A conformal image of the disc, of degree 13 and with twofold symmetry

The region is the image of |z| < 1 under f = z + z³/3 + z⁵/5 + 3z⁷/28 + z⁹/12 + 3z¹¹/44 + z¹³/52. Bound the lowest eigenvalue λ of the continuum −∇² with a hard wall.

Bounds are rounded outwards (lower ones down, upper ones up). Gaps and percentages come from the printed bounds.

Here f′ = 1 + z² + z⁴ + 3z⁶/4 + 3z⁸/4 + 3z¹⁰/4 + z¹²/4. As (1 − z²)f′ = 1 − z⁶/4 − z¹²/2 − z¹⁴/4 has a positive real part, f is close-to-convex and so one-to-one (Kaplan). Pulled back to the disc, with z = r exp(iθ), the problem is −∇²ψ = λ|f′|²ψ. The area is π(1 + 1/3 + 1/5 + 9/112 + 1/16 + 9/176 + 1/208) ≤ 1.73214π, so with j = 2.4048255…, Faber–Krahn gives λ ≥ j²/1.73214 ≥ 3.338. The trial state 1 − r² gives λ ≤ 1/(1/6 + 1/60 + 1/210 + 1/896 + 1/1760 + 3/9152 + 1/43680) ≤ 5.260. The torsion function solves −∇²w₁ = |f′|² term by term:

source | term of w₁ | ∫source×w₁/π
1 | (1 − r²)/4 | 0.159392
r⁴ | (1 − r⁶)/36 | 0.028979
r⁸ | (1 − r¹⁰)/100 | 0.012148
9r¹²/16 | 9(1 − r¹⁴)/3136 | 0.003771
9r¹⁶/16 | (1 − r¹⁸)/576 | 0.002396
9r²⁰/16 | 9(1 − r²²)/7744 | 0.001659
r²⁴/16 | (1 − r²⁶)/10816 | 0.000135
2r² × cos 2θ | (r² − r⁴)/6 × cos 2θ | 0.023600
2r⁶ × cos 2θ | (r² − r⁸)/30 × cos 2θ | 0.010103
3r¹⁰/2 × cos 2θ | 3(r² − r¹²)/280 × cos 2θ | 0.004235
9r¹⁴/8 × cos 2θ | (r² − r¹⁶)/224 × cos 2θ | 0.002035
9r¹⁸/8 × cos 2θ | (r² − r²⁰)/352 × cos 2θ | 0.001418
3r²²/8 × cos 2θ | 3(r² − r²⁴)/4576 × cos 2θ | 0.000348
2r⁴ × cos 4θ | (r⁴ − r⁶)/10 × cos 4θ | 0.006035
3r⁸/2 × cos 4θ | (r⁴ − r¹⁰)/56 × cos 4θ | 0.002529
3r¹²/2 × cos 4θ | (r⁴ − r¹⁴)/120 × cos 4θ | 0.001620
9r¹⁶/8 × cos 4θ | 9(r⁴ − r¹⁸)/2464 × cos 4θ | 0.000846
3r²⁰/8 × cos 4θ | (r⁴ − r²²)/1248 × cos 4θ | 0.000208
3r⁶/2 × cos 6θ | 3(r⁶ − r⁸)/56 × cos 6θ | 0.001523
3r¹⁰/2 × cos 6θ | (r⁶ − r¹²)/72 × cos 6θ | 0.000976
3r¹⁴/2 × cos 6θ | 3(r⁶ − r¹⁶)/440 × cos 6θ | 0.000680
3r¹⁸/8 × cos 6θ | 3(r⁶ − r²⁰)/2912 × cos 6θ | 0.000125
3r⁸/2 × cos 8θ | (r⁸ − r¹⁰)/24 × cos 8θ | 0.000641
3r¹²/2 × cos 8θ | (r⁸ − r¹⁴)/88 × cos 8θ | 0.000444
r¹⁶/2 × cos 8θ | (r⁸ − r¹⁸)/520 × cos 8θ | 0.000108
3r¹⁰/2 × cos 10θ | 3(r¹⁰ − r¹²)/88 × cos 10θ | 0.000241
r¹⁴/2 × cos 10θ | (r¹⁰ − r¹⁶)/312 × cos 10θ | 0.000058
r¹²/2 × cos 12θ | (r¹² − r¹⁴)/104 × cos 12θ | 0.000013

The last column adds up to m₁ ≤ 0.26627. The disc with the same torsional rigidity πm₁ has a lower level (Kohler-Jobin), so λ ≥ j²/√(8m₁) ≥ 3.9624. Iterate −∇²wₙ₊₁ = |f′|²wₙ exactly, with mₙ = ∫|f′|²wₙ/π and m₀ = area/π. Then wₙ has the energy m₂ₙ₋₁/m₂ₙ, an upper bound, and the variance m₂ₙ₋₂/m₂ₙ − (m₂ₙ₋₁/m₂ₙ)². From below, Payne–Rayner's (∫ψ)² ≥ (4π/λ)∫ψ² gives λ²ⁿ⁺¹ ≥ 4/m₂ₙ, and Temple can use λ₂ ≥ 6.67, twice Faber–Krahn's bound (Krahn–Szegő).

n | m₂ₙ₋₁ | m₂ₙ | variance | Payne–Rayner | Temple | upper | Temple's gap/upper | time so far
1 | 0.2662683 | 0.05390304 | 7.733 | 4.2022 | 0.470 | 4.940 | 90% | 9 ms
2 | 0.01128769 | 0.002383571 | 0.188 | 4.4153 | 4.638 | 4.736 | 2.1% | 60 ms
3 | 0.0005047581 | 0.0001070085 | 0.025 | 4.5002 | 4.704 | 4.717 | 0.28% | 0.2 s

The best mixtures of the first two, three and four iterates put λ in [4.661, 4.724], [4.7110, 4.7135] and [4.713299, 4.713311]. Against the last upper bound, Faber–Krahn is 29% too low, and Kohler-Jobin 16%.